Traces of powers of H for five Pauli strings on four qubits

Each site has a spin ½ with Pauli matrices X, Y, Z, and a string is a product of these. From symmetries and four moments of the spectrum, bound the lowest eigenvalue E₀ of
  (a) H = −Y₁ + Y₁Y₂ − 3X₁Y₃ − Z₁Z₄ + 2Z₂Z₃
  (b) H = −2Y₁ − Y₁Y₂ + 2X₁Y₃ − 2Z₁Z₄ + Z₂Z₃

Bounds are rounded outwards (lower ones down, upper ones up). Percentages come from the rounded numbers as printed.

(a) Let τ be the trace divided by 16, which picks out the constant term. Then τ(H) = 0 and τ(H²) = 1 + 1 + 9 + 1 + 4 = 16. The commuting pairs give
  2(−Y₁)(Y₁Y₂) = −2Y₂
  2(−Y₁)(2Z₂Z₃) = −4Y₁Z₂Z₃
  2(−Z₁Z₄)(2Z₂Z₃) = −4Z₁Z₂Z₃Z₄
so H² = 16 − 2Y₂ − 4Y₁Z₂Z₃ − 4Z₁Z₂Z₃Z₄. Pairing equal strings, τ(H³) = 0 and τ(H⁴) = 16² + 2² + 4² + 4² = 292.

By Samuelson's inequality, a value taken by a fraction w of a list is within √(variance·(1/w − 1)) of its mean. With w = 1/16, E₀ ≥ −√(16·15) = −4√15 ≥ −15.4920. But Z₄ and Y₁Z₃Y₄ commute with H and anticommute with each other, so every level is at least double. Then w = 1/8 and E₀ ≥ −4√7 ≥ −10.5831.

The string X₁X₃ anticommutes with every term, so −E₀ is a level of equal multiplicity, and E₀² fills at least 1/4 of the spectrum of H². For H², the variance is τ(H⁴) − τ(H²)². Here the mean is 16 and the variance is 292 − 256 = 36. So E₀² ≤ 16 + √(36·3) = 16 + 6√3, and E₀ ≥ −5.1374.

The best mixed state proportional to (H − b)² has as its energy the lower root of τ(H²)x² − τ(H³)x − τ(H²)². From 16x² − 256 = 0, E₀ ≤ −4. To do better, take these blocks side by side (unnormalized, with Z = 1 on ↑):
  −2i|↑↑↑⟩ − 3i|↑↑↓⟩ − |↑↓↓⟩ − |↓↑↑⟩ + 6|↓↑↓⟩ + i|↓↓↑⟩ − i|↓↓↓⟩ on sites 1, 2 and 3, with ⟨Y₁⟩ = 34/53, ⟨Z₁⟩ = −25/53, ⟨X₁Y₃⟩ = 32/53, ⟨Y₁Y₂⟩ = −14/53, ⟨Z₂Z₃⟩ = −39/53
  |↓⟩ on site 4, with ⟨Z₄⟩ = −1
A term's mean is the product of its parts' means in the blocks. This gives ⟨H⟩ = −34/53 − 14/53 − 3·(32/53) − (−25/53)·(−1) + 2·(−39/53) = −247/53 ≤ −4.6603.

Hence −5.1374 ≤ E₀ ≤ −4.6603, a gap of 10% of the trial energy's depth below the spectrum's mean (at 0). Numerically (uncertified) E₀ ≈ −4.6904, so the lower bound has 94% of the slack.

(b) Here τ(H²) = 4 + 1 + 4 + 4 + 1 = 14. The commuting pairs give
  2(−2Y₁)(−Y₁Y₂) = 4Y₂
  2(−2Y₁)(Z₂Z₃) = −4Y₁Z₂Z₃
  2(−2Z₁Z₄)(Z₂Z₃) = −4Z₁Z₂Z₃Z₄
so H² = 14 + 4Y₂ − 4Y₁Z₂Z₃ − 4Z₁Z₂Z₃Z₄. Pairing equal strings, τ(H³) = 0 and τ(H⁴) = 14² + 4² + 4² + 4² = 244.

With w = 1/16, E₀ ≥ −√(14·15) = −√210 ≥ −14.4914. Again every level is at least double. Then w = 1/8 and E₀ ≥ −7√2 ≥ −9.8995.

The string X₁X₃ anticommutes with every term, so E₀² fills at least 1/4 of the spectrum of H². Here the mean is 14 and the variance is 244 − 196 = 48. So E₀² ≤ 14 + √(48·3) = 26, and E₀ ≥ −√26 ≥ −5.0991.

From 14x² − 196 = 0, E₀ ≤ −√14 ≤ −3.7416. To do better, take these blocks side by side:
  6|↑↑↑⟩ + |↑↓↑⟩ + 3i|↓↑↑⟩ − i|↓↓↑⟩ on sites 1, 3 and 4, with ⟨Y₁⟩ = 34/47, ⟨Z₃⟩ = 43/47, ⟨X₁Y₃⟩ = −18/47, ⟨Z₁Z₄⟩ = 27/47
  −i|↑⟩ + 3|↓⟩ on site 2, with ⟨Y₂⟩ = 3/5, ⟨Z₂⟩ = −4/5
This gives ⟨H⟩ = −2·(34/47) − (34/47)·(3/5) + 2·(−18/47) − 2·(27/47) + (−4/5)·(43/47) = −1064/235 ≤ −4.5276.

Hence −5.0991 ≤ E₀ ≤ −4.5276, a gap of 13% of the trial energy's depth below the spectrum's mean (at 0). Numerically E₀ ≈ −4.5747, so the lower bound has 92% of the slack.